A spin glass with local fields on the checkerboard lattice, repeating every 18 sites

The infinite checkerboard lattice consists of the integer points (x, y) with x + y odd, with metric R² = x² + y². Only symmetries that also keep the grid of points with x and y both even count. Spins σ = ±1 have H = −Σ J σσ′ − Σ η σ, with bonds on the pairs at R² = 2 and those at 4 with a grid point at their midpoint. The couplings have periods (6,0) and (0,6). A cell's sites are a (1,0), b (3,0), c (5,0), d (0,1), e (2,1), f (4,1), g (1,2), h (3,2), i (5,2), j (0,3), k (2,3), l (4,3), m (1,4), n (3,4), o (5,4), p (0,5), q (2,5), r (4,5). Two letters name a bond, which may cross into the next cell. Unless listed, J = 1 and η = 0.

Sample 1: J = −1 on bc, bq, cf, jm, km, mn, or; η = 1 on j; η = −2 on l.
Sample 2: J = −1 on ac, dp, eg, eq, fl, ij, jm, ln, lr, mn, nq; η = 1 on n; η = −2 on j; η = 2 on i, o, p.
Sample 3: J = −1 on di, fh, gh, hl, jm, mn, nq; η = 1 on p; η = −2 on k; η = 2 on g.
Sample 4: J = −1 on cr, fl, hk, ij, jp; η = −1 on b, p; η = 1 on f; η = −2 on l; η = 2 on c, k, o, q.

Bound each sample's ground-state energy per cell, E₀, over all configurations of the infinite lattice.

Per cell, E = −S + 2W, where S is the sum of the strengths |J| and |η|, and W is that sum over the broken (positive) terms. A loop with a negative product of J, or a path [a…b] with a negative product of J and its two end fields, must break one of these terms. If such loops and paths are weighted so that those through each term add to at most its strength, their total weight is at most W. Those tried here repeat no letter, paths have at most 6 terms, and loops must close in the infinite lattice.

Sample 1 has S = 57. Its shortest candidates have 3 terms (abq, bcr, beq, cfr, jmo, jmp, kmq, lor, mnq, nor), and the best weights give W ≥ 5. Breaking bq, cr, jm, mq, or in every cell would pay for these, but gives cdif no break. Allowing up to 4, 5 terms (25, 57 candidates) gives 7, 8.
The certificate puts weight 1 on abq, bcr, jmp, mnq, nor, cdif, [jil], gjomk. So E₀ ≥ −57 + 2·8 = −41.
Setting σ = +1 only on m breaks bc, bq, cf, mo, mp, mq, or, j (a single letter is a field), so W = 8 and E₀ = −41. The shortest loops and paths proved 63% of W.

Sample 2 has S = 63. Its shortest candidates have 3 terms ([jo], [jp], acd, acp, adp, aeq, beq, cdp, dij, egh, egk, fhl, fil, gij, jmo, jmp, kmn, knq, lno, lor), and the best weights give W ≥ 10. Breaking ac, dp, eg, eq, fl, ij, jo, jp, kn, lo in every cell would pay for these, but gives bqnr no break. Allowing up to 4 terms (52 candidates) gives 13.
The certificate puts weight 1 on aeq, acp, egh, fhl, lor, [jo], [jp], bqnr, dgij, gjmk, knmq, [iln], [idp]. So E₀ ≥ −63 + 2·13 = −37.
Setting σ = +1 on the whole cell breaks ac, dp, eg, eq, fl, ij, jm, ln, lr, mn, nq, j, so W = 13 and E₀ = −37. The shortest loops and paths proved 77% of W. A ground state can break terms with spare strength only at zero density, and here these are ab, ad, bc, be, bf, cd, cf, cr, ek, fi, fr, hi, hk, mo, mp, no, op, o.

Sample 3 has S = 59. Its shortest candidates have 3 terms ([gk], dgi, dij, egh, fhi, ghk, hil, jmo, jmp, kmn, knq), and the best weights give W ≥ 6. Breaking di, eg, gk, hi, jm, kn in every cell would pay for these, but gives behf no break. Allowing up to 4 terms (28 candidates) gives 9.
The certificate puts weight 1 on dij, hil, jmo, [gk], behf, bqnr, eghk, knmq, [kmp]. So E₀ ≥ −59 + 2·9 = −41.
Setting σ = +1 on the whole cell breaks di, fh, gh, hl, jm, mn, nq, k, so W = 9 and E₀ = −41. The shortest loops and paths proved 67% of W.

Sample 4 has S = 67. Its shortest candidates have 3 terms ([bc], [bf], [bq], [cp], [lo], [op], bcr, cfr, dij, ehk, fhl, fil, ghk, gij, jmp, jop), and the best weights give W ≥ 8. Breaking cr, fl, hk, ij, jp, lo, b, p in every cell would pay for these, but gives [fil] no break. Allowing up to 4 terms (57 candidates) gives 9.
The certificate puts weight 1 on cfr, fhl, ghk, gij, jop, [bc], [cp], [lo], [lno]. So E₀ ≥ −67 + 2·9 = −49.
Setting σ = +1 on the whole cell breaks cr, fl, hk, ij, jp, b, l, p, so W = 9 and E₀ = −49. The shortest loops and paths proved 89% of W.

All this took 0.2 s, with the cell's loops and paths already listed.